Building the Kantorovich potential of three atoms on 13 sites of a triangular lattice

A finite lattice model has three atoms, at most one per site. Along two unit vectors at 60°, the sites are A (5,0), B (1,1), C (2,1), D (3,1), E (4,1), F (5,1), G (0,2), H (1,2), J (2,2), K (3,2), L (1,3), M (2,3), P (3,3):

          A
   B C D E F
  G H J K
     L M P

The soft-core pair energy 200/(1 + r⁶/64) is rounded to w = 197, 141, 100, 31, 16, 7, 6, 3, 2, 1 at squared distances r² = 1, 3, 4, 7, 9, 12, 13, 16, 19, 21. The mean occupations are ρ = A 0.9, B 0.1, C 0.1, D 0.3, E 0.4, F 0.4, G 0.1, H 0.1, J 0.1, K 0.2, L 0.1, M 0.1, P 0.1. A plan is a mixture of configurations (lists of occupied sites) with these means, and V is the least mean repulsion of any plan. No quantum state with these occupations has less.

The pair energies are
  B   C   D   E   F   G   H   J   K   L   M   P
A 6  31 141 197 197   2   7  31 100   6  16  31
B   197 100  16   3 197 197 141  31 100  31   7
C       197 100  16 141 197 197 141 141 100  31
D           197 100  31 141 197 197 100 141 100
E               197   6  31 141 197  31 100 141
F                     1   6  31 141   7  31 100
G                       197 100  16 141  31   6
H                           197 100 197 141  31
J                               197 197 197 141
K                                   141 197 197
L                                       197 100
M                                           197

Given any potential u on the sites, call a configuration's repulsion minus its sum of u its net energy. If c is the lowest of the 286 net energies, averaging gives V ≥ c + Σ u_i ρ_i. Start from the Fermi–Amaldi potential, 2/3 of Σ_{j≠i} w_ij ρ_j, rounded: u = A 155, B 91, C 175, D 257, E 274, F 223, G 66, H 133, J 208, K 258, L 124, M 159, P 163. The lowest are CFP, DFG, with c = 147 − 175 − 223 − 163 = −414, so V ≥ −414 + 578.9 = 164.9.

If every lowest configuration has at most k atoms in a set S, but ρ(S) > k, raising u on S by δ gains δ(ρ(S) − k), until a fuller configuration ties. Each step scans many sets for an S with a large gain. It lists the configurations that are lowest, then one that ties with them soonest and its present net energy.
1. S = ADEJ has ρ = 1.7 but gets at most 1 from CFP, DFG. DEG has 2 there, at 234 − 257 − 274 − 66 = −363, so δ = 51. Now u = (206, 91, 175, 308, 325, 223, 66, 133, 259, 258, 124, 159, 163), c = −465, V ≥ 200.6.
2. S = AFKM has ρ = 1.6 but gets at most 1 from DEG, DFG. AFJ has 2 there, at 259 − 206 − 223 − 259 = −429, so δ = 36. Now u = (242, 91, 175, 308, 325, 259, 66, 133, 259, 294, 124, 195, 163), c = −501, V ≥ 222.2.
3. S = ADE has ρ = 1.6 but gets 1 from AFJ, DFG. AEH has 2 there, at 235 − 242 − 325 − 133 = −465, so δ = 36. Now u = (278, 91, 175, 344, 361, 259, 66, 133, 259, 294, 124, 195, 163), c = −537, V ≥ 243.8.
4. S = ACDEFK has ρ = 2.3 but gets 2 from AEH, AFJ, DEG, DFG. ACE has 3 there, at 328 − 278 − 175 − 361 = −486, so δ = 51. Now u = (329, 91, 226, 395, 412, 310, 66, 133, 259, 345, 124, 195, 163), c = −639, V ≥ 259.1.
5. S = ABDLMP has ρ = 1.6 but gets 1 from ACE, AEH, AFJ, DEG, DFG. ADK has 2 there, at 438 − 329 − 395 − 345 = −631, so δ = 8. Now u = (337, 99, 226, 403, 412, 310, 66, 133, 259, 345, 132, 203, 171), c = −647, V ≥ 263.9.
6. S = AEFGKP has ρ = 2.1 but gets 2 from ACE, ADK, AEH, AEL, AFJ, DEG, DFG. AGK has 3 there, at 118 − 337 − 66 − 345 = −630, so δ = 17. Now u = (354, 99, 226, 403, 429, 327, 83, 133, 259, 362, 132, 203, 188), c = −681, V ≥ 265.6.
7. S = ABDEFMP has ρ = 2.3 but gets at most 2 from ACE, ADK, AEH, AEL, AFJ, AGK, DEG, DFG. ADP has 3 there, at 272 − 354 − 403 − 188 = −673, so δ = 8. Now u = (362, 107, 226, 411, 437, 335, 83, 133, 259, 362, 132, 211, 196), c = −697, V ≥ 268.
8. S = ABCDFHLM has ρ = 2.1 but gets at most 2 from ACE, ADK, ADP, AEH, AEL, AEM, AFJ, DEG, DFG. ADM has 3 there, at 298 − 362 − 411 − 211 = −686, so δ = 11. Now u = (373, 118, 237, 422, 437, 346, 83, 144, 259, 362, 143, 222, 196), c = −719, V ≥ 269.1.
9. S = AEFGKP has ρ = 2.1 but gets at most 2 from ACE, ADK, ADM, ADP, AEH, AEL, AEM, AFJ, DFG. AGK has 3 there, at 118 − 373 − 83 − 362 = −700, so δ = 19. Now u = (392, 118, 237, 422, 456, 365, 102, 144, 259, 381, 143, 222, 215), c = −757, V ≥ 271.
10. S = EFKP has ρ = 1.1 but gets 1 from ACE, ADK, ADP, AEH, AEL, AEM, AFJ, AGK, DFG. DEF has 2 there, at 494 − 422 − 456 − 365 = −749, so δ = 8. Now u = (392, 118, 237, 422, 464, 373, 102, 144, 259, 389, 143, 222, 223), c = −765, V ≥ 271.8.
11. S = ABCDFHLM has ρ = 2.1 but gets at most 2 from ACE, ADK, ADP, AEH, AEL, AEM, AFJ, AGK, DEF, DFG. ACF has 3 there, at 244 − 392 − 237 − 373 = −758, so δ = 7. Now u = (399, 125, 244, 429, 464, 380, 102, 151, 259, 389, 150, 229, 223), c = −779, V ≥ 272.5.
12. S = AEFGKP has ρ = 2.1 but gets 2 from ACE, ACF, ADK, ADP, AEH, AEL, AEM, AFJ, DEF, DFG. AGK has 3 there, at 118 − 399 − 102 − 389 = −772, so δ = 7. Now u = (406, 125, 244, 429, 471, 387, 109, 151, 259, 396, 150, 229, 230), c = −793, V ≥ 273.2.
13. S = B has ρ = 0.1 but gets none from ACE, ACF, ADK, ADP, AEH, AEL, AEM, AFJ, AGK, DEF, DFG. ABK has 1 there, at 137 − 406 − 125 − 396 = −790, so δ = 3. Now u = (406, 128, 244, 429, 471, 387, 109, 151, 259, 396, 150, 229, 230), c = −793, V ≥ 273.5.

No set is short now, yet the lowest configurations still can't be mixed into ρ. Maximizing over all potentials at once, a linear program, gives u = (422, 135, 229, 423, 478, 409, 116, 151, 244, 396, 150, 229, 243), c = −816 and V ≥ 274.4. Its lowest configurations do yield a plan, which attains that bound:
probability | configuration | repulsion | sum of u
0.1 | ABK | 6 + 100 + 31 = 137 | 953
0.1 | ACF | 31 + 197 + 16 = 244 | 1060
0.1 | ADF | 141 + 197 + 100 = 438 | 1254
0.1 | ADP | 141 + 31 + 100 = 272 | 1088
0.1 | AEH | 197 + 7 + 31 = 235 | 1051
0.1 | AEL | 197 + 6 + 31 = 234 | 1050
0.1 | AEM | 197 + 16 + 100 = 313 | 1129
0.1 | AFJ | 197 + 31 + 31 = 259 | 1075
0.1 | AGK | 2 + 100 + 16 = 118 | 934
0.1 | DEF | 197 + 100 + 197 = 494 | 1310
Hence V = 0.1·137 + 0.1·244 + 0.1·438 + 0.1·272 + 0.1·235 + 0.1·234 + 0.1·313 + 0.1·259 + 0.1·118 + 0.1·494 = 274.4, which is 159.75 below the mean field, Σ_{i<j} w_ij ρ_i ρ_j = 434.15. Relative to that 159.75, the gap was 69% initially, 19% after step 3, 4.0% after step 7, 1.6% after step 10 and 0.56% after step 13.

Other starting points would have given:
trial potential | u, rounded | lowest | V ≥ | gap
zero | 0, 0, 0, 0, 0, 0, 0, 0, 0, 0, 0, 0, 0 | AGP | 39 | 147%
the Hartree potential Σ_{j≠i} w_ij ρ_j | 233, 136, 262, 386, 411, 334, 98, 199, 312, 386, 186, 238, 245 | EFH | 158.3 | 73%
the potential of ρ less the one unit of charge nearest the site (its own first) | 213, 20, 102, 248, 293, 216, 8, 44, 135, 229, 51, 83, 105 | DFG | 230.3 | 28%